Eleven impenetrable particles of unequal masses

Point particles of masses 2, 2, 3, 3, 3, 3, 2, 2, 3, 3 and 2 keep that order in a hard box of length 1. H = −Σ(1/mᵢ)∂ᵢ², and ψ vanishes at every contact, so this is a billiard in an 11-simplex. Bound its ground energy E, in units of π².

Bounds are rounded outwards (lower ones down, upper ones up). Percentages come from the printed bounds.

Equal masses m are free fermions with E = 506/m, and adding mass lowers E, so 506/3 ≤ E ≤ 253.

Let s₀, …, s₁₁ be the gaps. Their product φ is positive, and its local energy Hφ/φ, whose minimum is a lower bound (Barta), is 1/(s₀s₁) + 1/(s₁s₂) + 2/(3s₂s₃) + 2/(3s₃s₄) + 2/(3s₄s₅) + 2/(3s₅s₆) + 1/(s₆s₇) + 1/(s₇s₈) + 2/(3s₈s₉) + 2/(3s₉s₁₀) + 1/(s₁₀s₁₁). Apply AM–GM with the weights (8, 6, 5, 5, 5, 5, 6, 6, 5, 4, 8)/63. The resulting monomial is least at s = (8, 14, 11, 10, 10, 10, 11, 12, 11, 9, 12, 8)/126, so π²E ≥ 8×63³/(8¹⁶·9⁹·10³⁰·11³³·12⁴⁶·14¹⁴·15²⁵·16¹⁶)^(1/63), or E ≥ 127.1.

Dropping the kinetic energy of every (k + 1)-th particle turns it into a wall that may stand anywhere. A block between walls costs e/length², and by Hölder the blocks together cost at least (Σ∛e)³. Unequal blocks are triangles and tetrahedra, certified by finite elements. Their e and all cube roots are rounded down.

k | frozen particles | blocks' masses and e | cost
1 | 1, 3, 5, 7, 9, 11 | (2) 1/2; (3) 1/3; (3) 1/3; (2) 1/2; (3) 1/3 | (0.793 + 0.693 + 0.693 + 0.793 + 0.693)³ ≥ 49.22
1 | 2, 4, 6, 8, 10 | (2) 1/2; (3) 1/3; (3) 1/3; (2) 1/2; (3) 1/3; (2) 1/2 | (0.793 + 0.693 + 0.693 + 0.793 + 0.693 + 0.793)³ ≥ 88.59
2 | 1, 4, 7, 10 | (2, 3) 2.062; (3, 3) 5/3; (2, 3) 2.062; (2) 1/2 | (1.272 + 1.185 + 1.272 + 0.793)³ ≥ 92.46
2 | 2, 5, 8, 11 | (2) 1/2; (3, 3) 5/3; (3, 2) 2.062; (3, 3) 5/3 | (0.793 + 1.185 + 1.272 + 1.185)³ ≥ 87.23
2 | 3, 6, 9 | (2, 2) 5/2; (3, 3) 5/3; (2, 2) 5/2; (3, 2) 2.062 | (1.357 + 1.185 + 1.357 + 1.272)³ ≥ 138.2
3 | 1, 5, 9 | (2, 3, 3) 5.427; (3, 2, 2) 6.125; (3, 2) 2.062 | (1.757 + 1.829 + 1.272)³ ≥ 114.6
3 | 2, 6, 10 | (2) 1/2; (3, 3, 3) 14/3; (2, 2, 3) 6.125; (2) 1/2 | (0.793 + 1.671 + 1.829 + 0.793)³ ≥ 131.5
3 | 3, 7, 11 | (2, 2) 5/2; (3, 3, 3) 14/3; (2, 3, 3) 5.427 | (1.357 + 1.671 + 1.757)³ ≥ 109.5
3 | 4, 8 | (2, 2, 3) 6.125; (3, 3, 2) 5.427; (3, 3, 2) 5.427 | (1.829 + 1.757 + 1.757)³ ≥ 152.5

Each particle moves in k of its k + 1 rows, so E ≥ 49.22 + 88.59 ≥ 137.8, E ≥ (92.46 + 87.23 + 138.2)/2 ≥ 158.9 and E ≥ (114.6 + 131.5 + 109.5 + 152.5)/3 ≥ 169.3. From above, try Πsᵃ, with a power a for each gap.

gap | adjacent Σ1/m | a | Σ(1/m)/(2a − 1) | mean s
s₀ | 1/2 | 5/4 | 1/3 | 3.5/48 = 0.073
s₁ | 1/2 + 1/2 = 1 | 7/4 | 2/5 | 4.5/48 = 0.094
s₂ | 1/2 + 1/3 = 5/6 | 3/2 | 5/12 | 4/48 = 0.083
s₃ | 1/3 + 1/3 = 2/3 | 3/2 | 1/3 | 4/48 = 0.083
s₄ | 1/3 + 1/3 = 2/3 | 3/2 | 1/3 | 4/48 = 0.083
s₅ | 1/3 + 1/3 = 2/3 | 3/2 | 1/3 | 4/48 = 0.083
s₆ | 1/3 + 1/2 = 5/6 | 3/2 | 5/12 | 4/48 = 0.083
s₇ | 1/2 + 1/2 = 1 | 7/4 | 2/5 | 4.5/48 = 0.094
s₈ | 1/2 + 1/3 = 5/6 | 3/2 | 5/12 | 4/48 = 0.083
s₉ | 1/3 + 1/3 = 2/3 | 3/2 | 1/3 | 4/48 = 0.083
s₁₀ | 1/3 + 1/2 = 5/6 | 3/2 | 5/12 | 4/48 = 0.083
s₁₁ | 1/2 | 5/4 | 1/3 | 3.5/48 = 0.073

With Σ(2a + 1) = 48 and the fourth column's sum, Dirichlet's integral gives π²E ≤ 47×46×(67/15)/4. A polynomial factor improves on it:

degree | terms | E ≤ | excess over 169.3 | time
0 | 1 | 244.7 | 45% | 8 ms
1 | 12 | 243.8 | 44% | 9 ms
2 | 78 | 226.0 | 33% | 20 ms
3 | 364 | 222.1 | 31% | 0.2 s

So 169.3 ≤ E ≤ 222.1, where the lower bound is that of k = 3. The last trial state has the mean gaps (0.072, 0.093, 0.086, 0.081, 0.081, 0.081, 0.087, 0.093, 0.087, 0.081, 0.086, 0.072).